Be₂⁷⁺ at a bond length of 8, lowest δu state: bounding the mean distance from a nucleus from both sides by a moment bootstrap

An electron moves around two fixed nuclei on the z axis: A, of charge 4, at z = −4, and B, of charge 4, at z = 4. Its distances are a from A and b from B. E is the lowest level with angular momentum 2 about the z axis that is odd in z. In atomic units, without the constant Coulomb energy between A and B,
  H = −∇²/2 + V, with V = −4/a − 4/b.
Take it as known from a trial state that E ≤ −1.376676. The trial state's other means are not bounds, however. The task is to bound the mean distance from a nucleus in the exact state, without a basis set.

Use the prolate spheroidal coordinates λ = (a + b)/8 and μ = (a − b)/8, and let p = λ² − μ², so that λ ≥ 1, −1 ≤ μ ≤ 1 and V = −2λ/p. The lowest state is unique and has no nodes beyond those that its symmetry forces, so it is χ times a function of λ and μ that is even in μ, where χ = (x + iy)²z. As ∇²χ = 0, ∇²(χf) = χΔf, where Δf = ∇²f + 2∇χ·∇f/χ. Then
  |∇λ|² = (λ² − 1)/(16p), |∇μ|² = (1 − μ²)/(16p), ∇λ·∇μ = 0, Δλ = λ/(2p) − 1/(8λp), Δμ = 1/(8μp) − μ/(2p).
The quantity to bound is the mean of O = 4λ. In the trial state, which comes from a large variational calculation, this mean is about 5.372 (computed).

Let ψ be the lowest state, ⟨X⟩ the mean of X with weight |ψ|², and g = ∇ ln(ψ/χ). For any function f, ⟨f(H − E)⟩ = 0, which after integrating by parts reads
  ⟨f|g|²/2 + f(V − E) − Δf/4⟩ = 0.
For any vector field Y, integrating by parts gives
  ⟨Y·g + div Y/2⟩ = 0,
where div includes the weight |χ|², so that div(h∇v) = ∇h·∇v + hΔv. Here Y and ∇f must stay bounded near the charges, have no jumps, and grow at most like a power, so that no boundary term is left. The bootstrap keeps a few of these identities, forgets that they come from a wave function, and allows any probability distribution of the configuration and of g that satisfies them. The bound is the most extreme mean of any allowed distribution. An identity that this distribution already satisfies can't improve it alone. One that it violates may not either, if other distributions tie with it. To prove a bound, add the identities with multipliers, so that f and Y become sums. Completing the square in g gives
  ⟨f(V − E) − Δf/4 + div Y/2 − |Y|²/(2f)⟩ ≤ 0, provided that f ≥ 0.
As f ≥ 0, this stays true with E raised to −1.376676. Call the function in these brackets U. Then if O + U ≥ C everywhere, ⟨O⟩ ≥ C, and if O − U ≤ C everywhere, ⟨O⟩ ≤ C. “Proved” means that this was verified rigorously for all configurations by Bernstein subdivision. Proved bounds are rounded outwards. Limits are for ε → 0⁺, and a vanishing probability can still add to a mean that is large there. The distributions are rounded, so they meet even the kept identities only to within about 3% of their terms.

Each round scans a list of 26 simple identities for single additions, taking each f with its matching Y. It also looks for groups, by adding all the identities up to some degree and, if they gain, dropping the least useful in turn. It sets aside additions that gain too little, are numerically doubtful, or would bring more than 6 new identities or 14 in all. Of the rest it keeps the one with the largest estimate of ln(old gap/new gap)/(n + 1), even if another has a better bound. Here n is the number of identities added, and the gap is to the trial state's mean of O. Any other additions shown are picked afterwards, and only if their bounds are worse and don't nearly tie. The tests on the distributions also come afterwards, and play no part in the choice.

First the lower bound. Start with (1) and (2):
  (1) f = 1: ⟨|g|²⟩/2 − 2⟨λ/p⟩ − E = 0.
  (2) Y = ∇λ: ⟨∇λ·g⟩ + ⟨λ/p⟩/4 − ⟨1/(λp)⟩/16 = 0.
With f = 0.12 and Y = 2∇λ, ⟨O⟩ ≥ 4.3 is proved.

Round 1. Some of the candidate identities:
  (3) f = λ: ⟨λ|g|²⟩/2 + ⟨1/(λp)⟩/32 − ⟨λ/p⟩/8 − 2⟨λ²/p⟩ − E⟨λ⟩ = 0.
  (4) Y = λ∇λ: ⟨λ∇λ·g⟩ + 9⟨λ²/p⟩/32 − 3⟨1/p⟩/32 = 0.
  (5) Y = μ²∇λ: ⟨μ²∇λ·g⟩ + ⟨λμ²/p⟩/4 − ⟨μ²/(λp)⟩/16 = 0.
  (6) f = μ²: ⟨μ²|g|²⟩/2 − 3⟨1/p⟩/32 + 9⟨μ²/p⟩/32 − 2⟨λμ²/p⟩ − E⟨μ²⟩ = 0.
  (7) Y = λμ∇μ: ⟨λμ∇μ·g⟩ + 3⟨λ/p⟩/32 − 9⟨λμ²/p⟩/32 = 0.
Adding identities to those kept so far would give (computed):
  (3) and (4): no gain (meaning under about 1% of what is left to gain)
  (5): ⟨O⟩ ≥ 4.37
  (5) and (6): ⟨O⟩ ≥ 4.37
  (7): ⟨O⟩ ≥ 4.96
Keep (7). With f = 3.9 and Y = 30∇λ − 14λμ∇μ, ⟨O⟩ ≥ 4.95 is proved.
The allowed distribution with the smallest ⟨O⟩ is about this one (computed), which no wave function has:
  probability 1 at λ = 1.239, μ = 0.76 (1.9 from B), with g = −7.69∇λ + 3.38∇μ

Round 2. Some of the candidate identities, tested on this distribution with E = −1.376676:
  (8) f = λμ²: ⟨λμ²|g|²⟩/2 − 3⟨λ/p⟩/32 + ⟨μ²/(λp)⟩/32 + 5⟨λμ²/p⟩/32 − 2⟨λ²μ²/p⟩ − E⟨λμ²⟩ = 0.
    Here the left side is 0.85 − 0.12 + 0.02 + 0.12 − 1.85 + 0.99 ≈ 0.01.
  (9) f = λ²: ⟨λ²|g|²⟩/2 + 3⟨1/p⟩/32 − 9⟨λ²/p⟩/32 − 2⟨λ³/p⟩ − E⟨λ²⟩ = 0.
    Here the left side is 1.83 + 0.10 − 0.45 − 3.97 + 2.11 ≈ −0.38.
  (10) Y = λ²∇λ: ⟨λ²∇λ·g⟩ + 5⟨λ³/p⟩/16 − ⟨λ/p⟩/8 = 0.
    Here the left side is −0.412 + 0.621 − 0.162 ≈ 0.047.
  (6) as above.
    Here the left side is 0.69 − 0.10 + 0.17 − 1.49 + 0.80 ≈ 0.07.
  (5) as above.
    Here the left side is −0.155 + 0.187 − 0.030 ≈ 0.002.
  (11) Y = λμ²∇λ: ⟨λμ²∇λ·g⟩ + 9⟨λ²μ²/p⟩/32 − 3⟨μ²/p⟩/32 = 0.
    Here the left side is −0.192 + 0.260 − 0.057 ≈ 0.011.
Adding identities to those kept so far would give (computed):
  (9) and (10): no gain
  (5) and (6): ⟨O⟩ ≥ 5.11
  (8) and (11): ⟨O⟩ ≥ 5.14
  (5): no gain
Keep (8) and (11). Leaving one of them out would give, for example (computed):
  (8) alone: ⟨O⟩ ≥ 4.96
With f = 6.39 + 2.2λμ² and Y = (43.6 + 20λμ²)∇λ − 27λμ∇μ, ⟨O⟩ ≥ 5.13 is proved.
The allowed distribution with the smallest ⟨O⟩ is about this one (computed), which no wave function has:
  probability 0.926 at λ = 1.262, μ = 0.69 (2.3 from B), with g = −7.21∇λ + 3.05∇μ
  probability 0.074 at λ = 1.56, μ = 1 (on the axis, 2.2 from B), with g = −7.62∇λ + 4.29∇μ
  probability 0.18ε at λ = 1 + ε, μ = 1 (at B), with g = −7.4∇λ + 3.14∇μ

Round 3. Some of the candidate identities, tested on this distribution with E = −1.376676:
  (12) Y = μ∇μ: ⟨μ∇μ·g⟩ + 3⟨1/p⟩/32 − 9⟨μ²/p⟩/32 = 0.
    Here the left side is 0.057 + 0.091 − 0.151 ≈ −0.003.
  (5) as above.
    Here the left side is −0.141 + 0.167 − 0.027 ≈ −0.001.
  (13) Y = μ³∇μ: ⟨μ³∇μ·g⟩ + 5⟨μ²/p⟩/32 − 11⟨μ⁴/p⟩/32 = 0.
    Here the left side is 0.027 + 0.084 − 0.113 ≈ −0.002.
  (14) f = μ⁴: ⟨μ⁴|g|²⟩/2 − 5⟨μ²/p⟩/16 + 11⟨μ⁴/p⟩/16 − 2⟨λμ⁴/p⟩ − E⟨μ⁴⟩ = 0.
    Here the left side is 0.344 − 0.168 + 0.227 − 0.816 + 0.391 ≈ −0.022.
  (3) as above.
    Here the left side is 1.38 + 0.02 − 0.15 − 3.07 + 1.77 ≈ −0.05.
  (4) as above.
    Here the left side is −0.334 + 0.432 − 0.091 ≈ 0.007.
  (15) Y = μ⁴∇λ: ⟨μ⁴∇λ·g⟩ + ⟨λμ⁴/p⟩/4 − ⟨μ⁴/(λp)⟩/16 = 0.
    Here the left side is −0.085 + 0.102 − 0.017 ≈ 0.000.
Adding identities to those kept so far would give (computed):
  (3) and (4): ⟨O⟩ ≥ 5.169
  (5), (12), (13), (14) and (15): ⟨O⟩ ≥ 5.261
  (12): ⟨O⟩ ≥ 5.152
Keep (5), (12), (13), (14) and (15). Leaving one of them out would give, for example (computed):
  (5), (12), (13) and (14) alone: ⟨O⟩ ≥ 5.185
  (5), (12), (13) and (15) alone: ⟨O⟩ ≥ 5.194
With f = 20.71 + 3.06λμ² − 6μ⁴ and Y = (142.56 − 5μ² + 28λμ² − 50μ⁴)∇λ + (−130μ + 5λμ + 40μ³)∇μ, ⟨O⟩ ≥ 5.256 is proved.
The allowed distribution with the smallest ⟨O⟩ is about this one (computed), which no wave function has:
  probability 0.531 at λ = 1.317, μ = 0.6 (2.9 from B), with g = −6.9∇λ + 3.06∇μ
  probability 0.38 at λ = 1.384, μ = 0.87 (2.1 from B), with g = −6.81∇λ + 3.94∇μ
  probability 0.046 at λ = 1, μ = 0.58 (between A and B, 1.7 from B), with g = −6.87∇λ + 3.07∇μ
  probability 0.043 at λ = 1, μ = 0.86 (between A and B, 0.56 from B), with g = −6.71∇λ + 4.17∇μ

Round 4. Some of the candidate identities, tested on this distribution with E = −1.376676:
  (3) as above.
    Here the left side is 1.34 + 0.02 − 0.15 − 3.07 + 1.81 ≈ −0.05.
  (9) as above.
    Here the left side is 1.80 + 0.09 − 0.43 − 3.97 + 2.39 ≈ −0.12.
  (10) as above.
    Here the left side is −0.457 + 0.621 − 0.150 ≈ 0.014.
  (4) as above.
    Here the left side is −0.338 + 0.431 − 0.089 ≈ 0.004.
Adding identities to those kept so far would give (computed):
  (9) and (10): no gain
  (3) and (4): ⟨O⟩ ≥ 5.265
  (3), (4), (9) and (10): ⟨O⟩ ≥ 5.312
Keep (3), (4), (9) and (10). Leaving one of them out would give, for example (computed):
  (3), (9) and (10) alone: ⟨O⟩ ≥ 5.270
  (3), (4) and (9) alone: ⟨O⟩ ≥ 5.276
With f = 31.99 − 20.2λ + 3.7λ² + 2.3λμ² − 4μ⁴ and Y = (193.16 − 120λ + 24λ² + 16μ² + 12λμ² − 40μ⁴)∇λ + (−130μ + 44λμ + 23μ³)∇μ, ⟨O⟩ ≥ 5.309 is proved.

Now the upper bound. Start with (1) and (2).
No bound is found with these alone, so the search first adds (3) and (12).
With f = 2.5 + 2.91λ and Y = 36∇λ − 30μ∇μ, ⟨O⟩ ≤ 5.78 is proved.
The allowed distribution with the largest ⟨O⟩ is about this one (computed), which no wave function has:
  probability 1 at λ = 1.36, μ = 0.77 (2.4 from B), with g = −5.57∇λ + 3.58∇μ
  probability 0.084ε at λ = 1/ε + 1, μ = 1 (far away, on the axis, on the side of B), with g = 0

Round 1. Some of the candidate identities, tested on this distribution with E = −1.376676:
  (4) as above.
    Here the left side is −0.320 + 0.414 − 0.075 ≈ 0.019.
  (13) as above.
    Here the left side is 0.0331 + 0.0737 − 0.0962 ≈ 0.0106.
  (7) as above.
    Here the left side is 0.076 + 0.101 − 0.180 ≈ −0.003.
  (9) as above.
    Here the left side tends to +∞.
  (10) as above.
    Here the left side is −0.435 + 0.652 − 0.135 ≈ 0.082.
Adding identities to those kept so far would give (computed):
  (4): ⟨O⟩ ≤ 5.67
  (13): ⟨O⟩ ≤ 5.63
  (7): no gain
  (9) and (10): ⟨O⟩ ≤ 5.66
Keep (13). With f = 9.8 + 2.91λ and Y = 83∇λ + (20μ³ − 76μ)∇μ, ⟨O⟩ ≤ 5.64 is proved.
The allowed distribution with the largest ⟨O⟩ is about this one (computed), which no wave function has:
  probability 0.89 at λ = 1.31, μ = 0.7 (2.4 from B), with g = −6.1∇λ + 3.4∇μ
  probability 0.11 at λ = 1.38, μ = 1 (on the axis, 1.5 from B), with g = −6.01∇λ + 4.05∇μ
  probability 0.09ε at λ = 1/ε + 1, μ = 1 (far away, on the axis, on the side of B), with g = 0

Round 2. Some of the candidate identities, tested on this distribution with E = −1.376676:
  (16) Y = μ⁵∇μ: ⟨μ⁵∇μ·g⟩ + 7⟨μ⁴/p⟩/32 − 13⟨μ⁶/p⟩/32 = 0.
    Here the left side is 0.0132 + 0.0647 − 0.0841 ≈ −0.0062.
  (4) as above.
    Here the left side is −0.317 + 0.415 − 0.079 ≈ 0.019.
  (5) as above.
    Here the left side is −0.138 + 0.158 − 0.022 ≈ −0.002.
Adding identities to those kept so far would give (computed):
  (16): ⟨O⟩ ≤ 5.505
  (4): ⟨O⟩ ≤ 5.557
  (5): no gain
Keep (16). With f = 24.92 + 2.91λ and Y = 181.7∇λ + (−180μ + 100μ³ − 40μ⁵)∇μ, ⟨O⟩ ≤ 5.508 is proved.
The allowed distribution with the largest ⟨O⟩ is about this one (computed), which no wave function has:
  probability 0.539 at λ = 1.369, μ = 0.86 (2.0 from B), with g = −6.29∇λ + 3.81∇μ
  probability 0.37 at λ = 1.329, μ = 0.58 (3.0 from B), with g = −6.31∇λ + 3.04∇μ
  probability 0.091 at λ = 1, μ = 0.6 (between A and B, 1.6 from B), with g = −6.53∇λ + 3.22∇μ
  probability 0.057ε at λ = 1/ε + 1, μ = 1 (far away, on the axis, on the side of B), with g = 0

Round 3. Some of the candidate identities, tested on this distribution with E = −1.376676:
  (7) as above.
    Here the left side is 0.071 + 0.107 − 0.182 ≈ −0.004.
  (4) as above.
    Here the left side is −0.327 + 0.419 − 0.082 ≈ 0.010.
Adding identities to those kept so far would give (computed):
  (7): ⟨O⟩ ≤ 5.499
  (4) and (7): ⟨O⟩ ≤ 5.427
  (4): ⟨O⟩ ≤ 5.485
Keep (4) and (7). With f = 9.47λ − 1.895 and Y = (3.7 + 48λ)∇λ + (−23μ − 33λμ + 37μ³ − 15μ⁵)∇μ, ⟨O⟩ ≤ 5.429 is proved.
The allowed distribution with the largest ⟨O⟩ is about this one (computed), which no wave function has:
  probability 0.785 at λ = 1.41, μ = 0.78 (2.5 from B), with g = −6.23∇λ + 3.58∇μ
  probability 0.11 at λ = 1, μ = 0.44 (between A and B, 2.2 from B), with g = −6.83∇λ + 2.87∇μ
  probability 0.094 at λ = 1.38, μ = 0.6 (3.1 from B), with g = −6.26∇λ + 3.07∇μ
  probability 0.011 at λ = 1, μ = 0.95 (between A and B, 0.20 from B), with g = −6.83∇λ + 4.37∇μ

Round 4. Some of the candidate identities, tested on this distribution with E = −1.376676:
  (17) Y = λμ³∇μ: ⟨λμ³∇μ·g⟩ + 5⟨λμ²/p⟩/32 − 11⟨λμ⁴/p⟩/32 = 0.
    Here the left side is 0.040 + 0.101 − 0.139 ≈ 0.002.
  (9) as above.
    Here the left side is 1.72 + 0.08 − 0.42 − 4.01 + 2.56 ≈ −0.07.
  (10) as above.
    Here the left side is −0.476 + 0.626 − 0.142 ≈ 0.008.
  (6) as above.
    Here the left side is 0.51 − 0.08 + 0.14 − 1.29 + 0.75 ≈ 0.03.
  (5) as above.
    Here the left side is −0.141 + 0.162 − 0.024 ≈ −0.003.
Adding identities to those kept so far would give (computed):
  (17): ⟨O⟩ ≤ 5.395
  (9) and (10): ⟨O⟩ ≤ 5.425
  (5) and (6): ⟨O⟩ ≤ 5.417
Keep (17). With f = 13.77λ − 9.175 and Y = (77.5λ − 43.37)∇λ + (26μ − 62λμ + 7μ³ + 17λμ³ − 11μ⁵)∇μ, ⟨O⟩ ≤ 5.396 is proved.

Together, 5.309 ≤ ⟨O⟩ ≤ 5.396.